Bounds on ground-state correlations in the extended Hubbard model on the Lieb ladder at n = 1

Spin-½ electrons move on an infinite one-dimensional lattice with sites A, B, C, D and E in each cell. Each cell's bonds, with the far end's cell offset in brackets, are of two types:
  α: A–C, B–D, C–A(1), D–B(1)
  β: A–E, B–E
Coordination numbers are 3 for A and B, and 2 for C, D and E.

  H = Σ_bonds [−t T_ij + V q_i q_j] + Σ_sites (U/2) q_i²,

with T_ij = Σ_σ (c†_iσ c_jσ + h.c.) and q_i = n_i − 1. Here t = 1, V = 1 and U = 10. There is n = 1 electron per site, and e is the ground-state energy per site. What can be proved about ⟨q(E0)²⟩ and ⟨S(A0)·S(C0)⟩, with S_i the spin at i, and about other local means, in any ground state averaged over the translations and point symmetries of H? Sites are named by position, so B1 is site B of cell 1.

Bounds and proved ranges are rounded outwards (lower ends down, upper ends up). Percentages and ratios come from the printed numbers.

Averaging also over spin rotations and the particle–hole symmetry changes none of the means bounded here. The state's expectation values (moments) have the given density, and obey four more kinds of constraint. Minimizing and maximizing a mean over all symmetric moments that do so is a semidefinite program, whose dual certifies the range.

Positivity: ⟨O†O⟩ ≥ 0 for every O on one bond, and for all linear combinations of the following. Operators are taken from windows: those of radius 0 to 5, counted in bonds, around the site C0 hold 1, 3, 7, 11, 18 and 22 sites. The largest supplies c_i; b_i. That of radius 2 supplies S_i; {n_i, n_i²}; c_i c_i; c†_i c_j; c_i c_j; q_i c_j; S_i c_j; c†_i c_j c_j; S_i S_j; S_i c_l. Here a pair i, j is a bond; l is two bonds from i; b_iσ = (2n_i,−σ − 1)c_iσ. Adjoints and all spin components are included. Positivity is also imposed for all O on the sites A0 B0 E0, A0 C0 E0, A0 C0 A1 and C0 A1 C1. These involve 729 moments and give e ≥ −0.3595.

Energy: a ground state lies below every trial state. Uncorrelated sites, filled at random so as to minimize just the on-site terms, have energy 0. A Hartree–Fock state (local spins up to 0.48, a net spin of 0.10 per site) gives e ≤ −0.2612. Matrix-product states of bond dimension 16, 40 and 100 give e ≤ −0.3179, −0.3227 and −0.3234, the last with Sᶻ = 1/2 per cell. So the moments' energy is held below −0.3234.

Stationarity: ⟨[H, O]⟩ = 0 for every number-conserving O. A search among O of low degree gave nine independent equations with no new moments, raising the bound to −0.3574.

Stability: the state is a ground state of H − μN for some chemical potential μ, so ⟨O†[H − μN, O]⟩ ≥ 0. This is imposed for linear combinations of one-site operators from the window of radius 2. Particle–hole symmetry allows μ = 0, so they may add or remove particles. For Hermitian O it is the sum rule ⟨[O, [H, O]]⟩ ≥ 0:
  O = q(E0) gives 2⟨T(A0,E0)⟩ ≥ 0.

The table has the proved ranges as constraints are added, and then as some are weakened again.
constraints | ⟨q(E0)²⟩ | ⟨S(A0)·S(C0)⟩ | seconds
single bonds and energy | 0.000 to 0.783 | −0.747 to 0.188 | 0.1
positivity and energy | 0.011 to 0.141 | −0.439 to −0.192 | 4
+ stationarity | 0.031 to 0.112 | −0.429 to −0.195 | 4
+ stability | 0.031 to 0.112 | −0.429 to −0.195 | 4
all four, with the mean-field ceiling −0.2612 | 0.003 to 0.146 | −0.443 to −0.034 | 4
no energy ceiling | 0.000 to 0.166 | −0.445 to 0.250 | 4
no energy ceiling and no stability | 0.000 to 1.000 | −0.446 to 0.250 | 3
For ⟨q(E0)²⟩, stationarity narrows the range by 38%. With no ceiling it is 2.0 times as wide, and there stability cuts 83% of the range. For ⟨S(A0)·S(C0)⟩, stationarity narrows the range by 5.3%. With no ceiling it is 3.0 times as wide.

With all constraints, and P_ij = c†_i↑ c†_i↓ c_j↓ c_j↑ + h.c., the proved ranges are these, beside uncertified values.
mean | bonds apart | proved range | best trial state | mean field
⟨q(E0)²⟩ | 0 | 0.031 to 0.112 | 0.055 | 0.047
⟨q(C0)²⟩ | 0 | 0.042 to 0.091 | 0.055 | 0.047
⟨q(A0)²⟩ | 0 | 0.072 to 0.119 | 0.080 | 0.069
⟨T(A0,E0)⟩ | 1 | 0.311 to 0.731 | 0.515 | 0.426
⟨T(A0,C0)⟩ | 1 | 0.423 to 0.669 | 0.512 | 0.426
⟨S(A0)·S(C0)⟩ | 1 | −0.429 to −0.195 | −0.348 | −0.238
⟨S(A0)·S(E0)⟩ | 1 | −0.463 to −0.054 | −0.352 | −0.238
⟨S(A0)·S(A1)⟩ | 2 | −0.242 to 0.220 | 0.130 | 0.216
⟨S(C0)·S(C1)⟩ | 2 | −0.292 to 0.233 | 0.177 | 0.227
⟨S(C0)·S(E0)⟩ | 2 | −0.166 to 0.228 | 0.180 | 0.227
⟨q(A0) q(E0)⟩ | 1 | −0.058 to −0.011 | −0.026 | −0.023
⟨q(A0) q(C0)⟩ | 1 | −0.046 to −0.018 | −0.026 | −0.023
⟨q(A0) q(A1)⟩ | 2 | −0.038 to 0.038 | −0.0005 | −0.0003
⟨q(C0) q(C1)⟩ | 2 | −0.035 to 0.036 | −0.001 | −0.0003
⟨P(A0,E0)⟩ | 1 | 0.010 to 0.050 | 0.026 | 0.023
⟨P(A0,C0)⟩ | 1 | 0.016 to 0.040 | 0.026 | 0.023

The sign of the spin correlation is antiferromagnetic for ⟨S(A0)·S(C0)⟩ and ⟨S(A0)·S(E0)⟩, and left open for ⟨S(A0)·S(A1)⟩, ⟨S(C0)·S(C1)⟩ and ⟨S(C0)·S(E0)⟩. The ranges exclude the mean-field value of ⟨q(A0)²⟩. The energy itself is known to 11% of the 0.3234 gained over the uncorrelated sites: −0.3574 ≤ e ≤ −0.3234.